Si–H stretches of 1,2-disiletane with 3 quanta

In 1,2-disiletane (SMILES C1C[SiH2][SiH2]1), in one puckered conformation, take 2 Si–H bonds that share their Si atom, namely those of one SiH₂ group, and no other motion. With Δrᵢ a bond's extension and Morse parameters a = 1.48 Å⁻¹, let xᵢ = aᵢΔrᵢ ∈ ℝ, pᵢ = −i∂/∂xᵢ and yᵢ = 1 − exp(−xᵢ). Masses, angles and B3LYP/def2-SVP force constants, rounded, give in cm⁻¹

H = 38(p₁² + p₂²) − 0.84p₁p₂ + 32200y₁² + 32000y₂² + 440y₁y₂.

With eigenvalues E₀ ≤ E₁ ≤ … counted by multiplicity, enclose the cluster E₆ to E₉, in which the bonds share 3 quanta. All claims are about this model, not about experiment.

Bounds, including derived ones and the highest Ritz value, are rounded outwards (lower ones down, upper ones up), and the fraction paid for each cross term is rounded up. Percentages come from the printed numbers.

Uncoupled, the Morse levels are 2212.329(v + ½) − 38(v + ½)² for bond 1 and 2205.448(v + ½) − 38(v + ½)² for bond 2. In products of those states the cluster's diagonal energies are 8371.8 for |30⟩; 8517.9 for |21⟩; 8511.1 for |12⟩; 8351.1 for |03⟩. Moving one quantum gives elements such as ⟨30|H|21⟩ = −7.2 and ⟨21|H|12⟩ = −8.3; for harmonic bonds 1 and 2 with a single quantum it would be −0.42·29.06 + 220/29.06 = −4.6, where 29.06 is the geometric mean of √(32200/38) and √(32000/38). The eigenvalues of this block are the usual local-mode estimate, and are not bounds.

To count levels, pay for each cross term out of its two squares (2|ab| ≤ a² + b²). That leaves 0.988 of the pᵢ² terms and 0.993 of the yᵢ² terms, so H is at least a sum of Morse oscillators with levels 2191.305(v + ½) − 37.544(v + ½)² for bond 1 and 2184.489(v + ½) − 37.544(v + ½)² for bond 2. It gives E₆ ≥ 8272, which is 78.5 too low. But it has just 10 states with at most 3 quanta, and the lowest of the others, |04⟩, proves E₁₀ ≥ 10156.2.

That is 1632 above the highest Ritz value in those 10 products, 8524.00, so Temple's inequality, with that Ritz vector's variance, gives E₉ ≥ 8522.72. For the other levels it would divide by spacings inside the cluster. Lehmann's method needs only the outer gap: if (H − λ)(H − 10156.2) is negative on a j-dimensional space, then E_(10−j) > λ. The table gives the distance between Lehmann's and Ritz's bounds before rounding (but with their floating-point margins), for three levels and for the widest in the cluster, which is also given relative to the cluster's spread of 173.

quanta in the basis | functions | E₀ | E₆ | E₉ | widest | widest/spread | time
≤ 3 | 10 | 0.00021 | 0.78 | 1.3 | 1.3 | 0.75% | 20 ms
≤ 5 | 21 | 1.4×10⁻⁶ | 0.098 | 0.094 | 0.21 | 0.12% | 20 ms
≤ 7 | 36 | 6.2×10⁻⁸ | 0.0014 | 0.0011 | 0.0023 | 0.0013% | 30 ms
≤ 9 | 55 | 6.0×10⁻⁸ | 3.3×10⁻⁵ | 2.4×10⁻⁵ | 3.6×10⁻⁵ | 2.1×10⁻⁵% | 50 ms

The best enclosures are 2189.93126 ≤ E₀ ≤ 2189.93127 and the following. The last column is the Ritz state's weight on products with all quanta in one bond, uncertified.

level | enclosure | block's eigenvalue | which is | weight
E₆ | [8350.47379, 8350.47383] | 8350.817 | too high | 1.00
E₇ | [8371.08644, 8371.08648] | 8371.430 | too high | 1.00
E₈ | [8505.52665, 8505.52669] | 8505.873 | too high | 0.003
E₉ | [8523.49089, 8523.49092] | 8523.824 | too high | 0.002

The same calculation encloses the lower clusters. The lowest 2 levels of a cluster span [11.171, 11.172] with 1 quantum, [13.734, 13.735] with 2 and [20.612, 20.613] with 3. So for these Si–H bonds the span provably grows from 1 to 3 quanta.

Gaps and ratios use the printed bounds unless stated. Intermediate decimals and uncertified values are each rounded from full precision.